Ising model on the hyperkagome lattice, with J₁, J₂′, J₂″, J₂‴ and h

The infinite hyperkagome lattice has sites (1,−1,−1), (2,0,−1), (−1,1,−1), (1,0,0), (0,1,0), (−1,2,0), (−1,−1,1), (0,0,1), (2,2,1), (0,−1,2), (2,1,2), (1,2,2), repeated with periods (4,0,0), (0,4,0) and (0,0,4), with metric R² = x² + y² + z². Each site has a spin σ = ±1, and H = Σ J σᵢσⱼ − Σ h σᵢ, counting each pair once, with couplings labelled by symmetry class.

class | R² | example | pairs per site
1 | 2 | (1,0,0) to (0,1,0) | 2
2′ | 6 | (1,0,0) to (−1,−1,1) | 1
2″ | 6 | (0,1,0) to (2,2,1) | 1
2‴ | 6 | (1,0,0) to (2,2,1) | 1

Bound the ground-state energy per site, E₀, for (J₁, J₂′, J₂″, J₂‴, h) = (−6, 3, 4, 2, 8), (12, −5, 3, −4, 10) and (8, −2, 4, 3, 21).

With spatial averages M = ⟨σ⟩ and C = ⟨σᵢσⱼ⟩, the energy per site is E = 2J₁C₁ + J₂′C₂′ + J₂″C₂″ + J₂‴C₂‴ − hM. An inequality that holds in every state of a small cluster can be averaged over all the cluster's symmetry images. That makes it a linear constraint on these moments in any configuration, periodic or not. Below, a, b, c, … are the values on a cluster's sites, in order, and brackets give the classes of their pairs. Each step adds a constraint that the last optimum violates, and minimizes E again. The steps were picked from a wider search, with the final certificate known.

For (−6, 3, 4, 2, 8), E = −8M − 12C₁ + 3C₂′ + 4C₂″ + 2C₂‴. Term by term, E ≥ −29 at the moments (M, C₁, C₂′, C₂″, C₂‴) = (1, 1, −1, −1, −1).
On the pair a (0,1,0), b (2,2,1) [in class 2″], L₁ = ⟨(1−a)(1−b)⟩ = 1 − 2M + C₂″ ≥ 0. It was −2 at the last optimum; now linear programming gives E ≥ −21 at (1, 1, −1, 1, −1).
On (1,0,0), (2,2,1) [in class 2‴], L₂ = ⟨(1−a)(1−b)⟩ = 1 − 2M + C₂‴ ≥ 0. It was −2, but (0, 1, −1, −1, −1) still reaches −21.
On the triangle a (1,−1,−1), b (1,0,0), c (0,1,0) [ab, bc in class 1; ac in 2′], ⟨(a−b+c)²⟩ = 3 − 4C₁ + 2C₂′ ≥ 1, as the sum is odd, so L₃ = 1 − 2C₁ + C₂′ ≥ 0. It was −2; now E ≥ −15 at (0, 1, 1, −1, −1).
On (1,0,0), (3,−1,1), (2,1,2) [all pairs in class 2″], (a+b+c)² ≥ 1 gives L₄ = 1 + 3C₂″ ≥ 0. It was −2; now E ≥ −41/3 at (1/3, 1, 1, −1/3, −1/3).
On the rectangle a (0,1,0), b (0,0,1), c (−2,1,2), d (−2,2,1) [ab, cd in 1; da in 2′; bc in 2‴], one of a = b, b ≠ c, c = d, d = a must fail. Their failure rates obey 2(1 − C₁)/2 + (1 + C₂‴)/2 + (1 − C₂′)/2 ≥ 1, or L₅ = 2 − 2C₁ − C₂′ + C₂‴ ≥ 0. It was −4/3; now E ≥ −35/3 at (1/3, 2/3, 1/3, −1/3, −1/3).
The certificate is E + 35/3 = (7/2)L₁ + (1/2)L₂ + (9/2)L₃ + (1/6)L₄ + (3/2)L₅, in which no term is negative. From above, a search of periodic cells suggests σ = −1 only at (2,1,−2), (3,−2,0), (2,−2,1), (3,−1,1), (0,0,1), (1,−2,2), (0,−1,2), (1,−1,3), with periods (4,0,0), (0,4,4), (0,4,−4) (24-site cell). Per cell 8 of 48, 8 of 24, 16 of 24 and 16 of 24 pairs are antiparallel, which matches the optimum, so E₀ = −35/3.
Relative to the ordering energy (a uniformly random configuration’s energy minus this one’s), 35/3, the gap went 149%, 80%, 80%, 29%, 17%, 0, and dropping one constraint reopens it to 40% (L₁), 2.9% (L₂), 69% (L₃), 2.9% (L₄) or 17% (L₅). For general couplings the multipliers are (h − J₁ − J₂′ − 2J₂‴)/2 on L₁, (J₁ + J₂′ + 2J₂‴)/2 on L₂, (J₂′ − J₁)/2 on L₃, (J₁ + J₂′ + 2J₂″ + 2J₂‴ − h)/6 on L₄ and (−J₁ − J₂′)/2 on L₅. Varying J₂‴ alone, the proof holds for 3/2 ≤ J₂‴ ≤ 11/2. Below 3/2 the structure is beaten by σ = +1 everywhere, with moments (1, 1, 1, 1, 1).

For (12, −5, 3, −4, 10), E = −10M + 24C₁ − 5C₂′ + 3C₂″ − 4C₂‴. With L₁ to L₅, E ≥ −40 at (1, −1, 1, 1, 1).
On (1,0,0), (0,1,0) [in class 1], L₆ = ⟨(1−a)(1−b)⟩ = 1 − 2M + C₁ ≥ 0. It was −2; now E ≥ −34 at (0, −1, 1, −1/3, 1).
On (1,0,0), (0,1,0), (0,0,1) [all pairs in class 1], (a+b+c)² ≥ 1 gives L₇ = 1 + 3C₁ ≥ 0. It was −2; now E ≥ −64/3 at (1/3, −1/3, 1, −1/3, 1).
On a (−2,1,2), b (−1,3,1), c (1,4,0), d (2,2,1), e (1,0,0), f (−1,−1,1) [ab, bc, ef in 2′; fa in 2″; cd, de in 2‴], one of a = b, b = c, c = d, d = e, e = f, f ≠ a must fail. Their failure rates obey 3(1 − C₂′)/2 + 2(1 − C₂‴)/2 + (1 + C₂″)/2 ≥ 1, or L₈ = 4 − 3C₂′ + C₂″ − 2C₂‴ ≥ 0. It was −4/3; now E ≥ −172/9 at (1/3, −1/3, 5/9, −1/3, 1).
On the octahedron a (1,0,0), b (−1,−1,1), c (−2,0,−1), d (−1,2,0), e (1,3,−1), f (2,2,1) [ab, cd in 2′; ef in 2″; bc, de, fa in 2‴], one of a = b, b = c, c = d, d = e, e ≠ f, f = a must fail. Their failure rates obey 2(1 − C₂′)/2 + 3(1 − C₂‴)/2 + (1 + C₂″)/2 ≥ 1, or L₉ = 4 − 2C₂′ + C₂″ − 3C₂‴ ≥ 0. It was −4/9; now E ≥ −284/15 at (1/3, −1/3, 11/15, −1/3, 11/15).
On a (1,−1,−1), b (2,0,−1), c (1,0,0), d (0,1,0), e (3,−1,1), f (0,0,1), g (2,1,2), add these lines, whose means follow the arrows:
  −(b + c + d + f) → −4M
  ab + bc + cd + cf + df → 5C₁
  −ad → −C₂′
  eg → C₂″
  −(be + fg) → −2C₂‴
Over 2⁷ states the least sum is −5, so L₁₀ = 5 − 4M + 5C₁ − C₂′ + C₂″ − 2C₂‴ ≥ 0. It was −8/15; now E ≥ −56/3 at (1/3, −1/3, 1, −1/3, 1/3).
On a (1,−1,−1), b (2,0,−1), c (1,0,0), d (0,1,0), e (3,2,0), f (0,0,1), g (2,2,1), k (2,1,2), l (1,2,2), add:
  −(e + g) − 2(b + c + d + k) → −10M
  2(ab + bc + cd + df) + eg + gk + gl + kl → 12C₁
  −2be − 4ad → −6C₂′
  ck → C₂″
  −dl → −C₂‴
  2ek − 2af → 0, in a further class 2, with R² = 6
  dk − cl → 0, in a further class 3″, with R² = 8
Over 2⁹ states the least sum is −12, so L₁₁ = 12 − 10M + 12C₁ − 6C₂′ + C₂″ − C₂‴ ≥ 0. It was −2; now E ≥ −1016/57 at (13/57, −1/3, 15/19, −1/3, 37/57).
The certificate is E + 1016/57 = (5/19)L₄ + (445/114)L₇ + (13/38)L₈ + (55/38)L₁₀ + (8/19)L₁₁. Take σ = −1 only at (0,0,−3), (2,2,−3), (2,0,−1), (1,3,−1), (1,7,−1), (0,−3,0), (−3,0,0), (5,0,0), (−1,2,0), (3,2,0), (7,2,0), (3,−1,1), (0,0,1), (0,4,1), (−1,7,1), (3,7,1), (1,−2,2), (−2,1,2), (1,2,2), (5,2,2), (−4,3,2), (−2,5,2), (2,5,2), (3,−3,3), (2,0,3), (7,1,3), (1,7,3), (0,−3,4), (−3,0,4), (0,1,4), (−2,2,5), (2,2,5), (0,−1,6), (0,3,6), (2,0,7), (−1,1,7), with periods (4,4,4), (4,4,−8), (4,−8,4) (108-site cell). Per cell 144 of 216, 24 of 108, 60 of 108 and 24 of 108 pairs are antiparallel, and the moments are (1/3, −1/3, 5/9, −1/9, 5/9), so −1016/57 ≤ E₀ ≤ −50/3. The gap, (5/19)·(2/3) + (13/38)·(10/9) + (55/38)·(2/9) + (8/19)·(2/3) = 22/19, comes from L₄ = 2/3, L₈ = 10/9, L₁₀ = 2/9 and L₁₁ = 2/3. The search did not close it.
Relative to the ordering energy, 50/3, the gap went 140%, 104%, 28%, 15%, 14%, 12%, 6.9%, and dropping one constraint widens it to 8.0% (L₄), 54% (L₇), 7.2% (L₈), 12% (L₁₀) or 12% (L₁₁). The simpler choice of σ = −1 only at (0,−1,−2), (2,0,−1), (−1,1,−1), (1,3,−1), (5,0,0), (3,2,0), (0,5,0), (3,−1,1), (0,0,1), (−2,2,1), (1,−2,2), (2,1,2), (0,3,2), (−1,1,3), (1,0,4), (2,2,5), with periods (4,4,4), (4,−4,4), (−4,4,4) (48-site cell) has moments (1/3, −1/3, 7/12, −1/12, 1/2), so the certificate's nonzero terms are L₄ = 3/4, L₈ = 7/6, L₁₀ = 1/3 and L₁₁ = 7/12, and it lies (5/19)·(3/4) + (13/38)·(7/6) + (55/38)·(1/3) + (8/19)·(7/12) = 151/114 above the lower bound.

For (8, −2, 4, 3, 21), E = −21M + 16C₁ − 2C₂′ + 4C₂″ + 3C₂‴. With L₁ to L₁₁, E ≥ −146/9 at (1/3, −1/3, 7/9, −1/3, −1/3).
On a (0,−1,−2), b (1,−1,−1), c (−2,0,−1), d (−1,1,−1), e (−1,−2,0), f (1,0,0), g (0,1,0), k (−1,−1,1), l (0,0,1), add:
  −2(b + d + f + g + k + l) − 4(a + c + e) → −24M
  2(ab + bf + cd + dg + ek + kl) + fg + fl + gl → 15C₁
  −(bg + dl + fk) → −3C₂′
  2(ac + ae + ce) → 6C₂″
  2(ad + be + ck) → 6C₂‴
  af + cg + el − (bl + df + gk) → 0, in class 2
  ag + cl + ef − (bd + bk + dk) → 0, in a further class 3, with R² = 8
Over 2⁹ states the least sum is −16, so L₁₂ = 16 − 24M + 15C₁ − 3C₂′ + 6C₂″ + 6C₂‴ ≥ 0. It was −10/3; now E ≥ −566/39 at (1/3, −1/3, 9/13, −1/3, 7/39).
On the sites of L₁₂, add:
  −2(b + d + f + g + k + l) − 6(a + c + e) → −30M
  3(ab + cd + ek) + 2(bf + dg + fg + fl + gl + kl) → 21C₁
  −3(bg + dl + fk) → −9C₂′
  4(ac + ae + ce) → 12C₂″
  2(ad + be + ck) → 6C₂‴
  2(af + cg + el) − 2(bl + df + gk) → 0, in class 2
  ag + cl + ef − (bd + bk + dk) → 0, in class 3
Over 2⁹ states the least sum is −24, so L₁₃ = 8 − 10M + 7C₁ − 3C₂′ + 4C₂″ + 2C₂‴ ≥ 0. It was −28/39; now E ≥ −43/3 at (1/3, −1/3, 1/3, −1/3, 0).
The certificate is E + 43/3 = (1/6)L₄ + (17/4)L₆ + (5/4)L₇ + (5/12)L₁₂ + (1/4)L₁₃. Take σ = −1 only at (2,1,−2), (0,3,−2), (−1,−2,0), (0,5,0), (0,0,1), (2,2,1), (−1,3,1), (1,−2,2), (−2,0,3), (3,1,3), (1,3,3), (1,0,4), with periods (4,0,4), (0,4,4), (4,4,−4) (36-site cell). Per cell 48 of 72, 12 of 36, 24 of 36 and 18 of 36 pairs are antiparallel, which matches the optimum, so E₀ = −43/3.
Relative to the ordering energy, 43/3, the gap went 13%, 1.3%, 0, and dropping one constraint reopens it to 19% (L₆), 16% (L₇), 3.9% (L₁₂) or 1.3% (L₁₃). Dropping just L₄ costs nothing. As C₂‴ = −(1/6)L₄ − (7/4)L₆ − (1/12)L₇ + (1/4)L₁₂ − (1/4)L₁₃, any configuration within ε of E₀ has −ε ≤ C₂‴ ≤ (3/5)ε.

The searches whose results were kept took 1 s.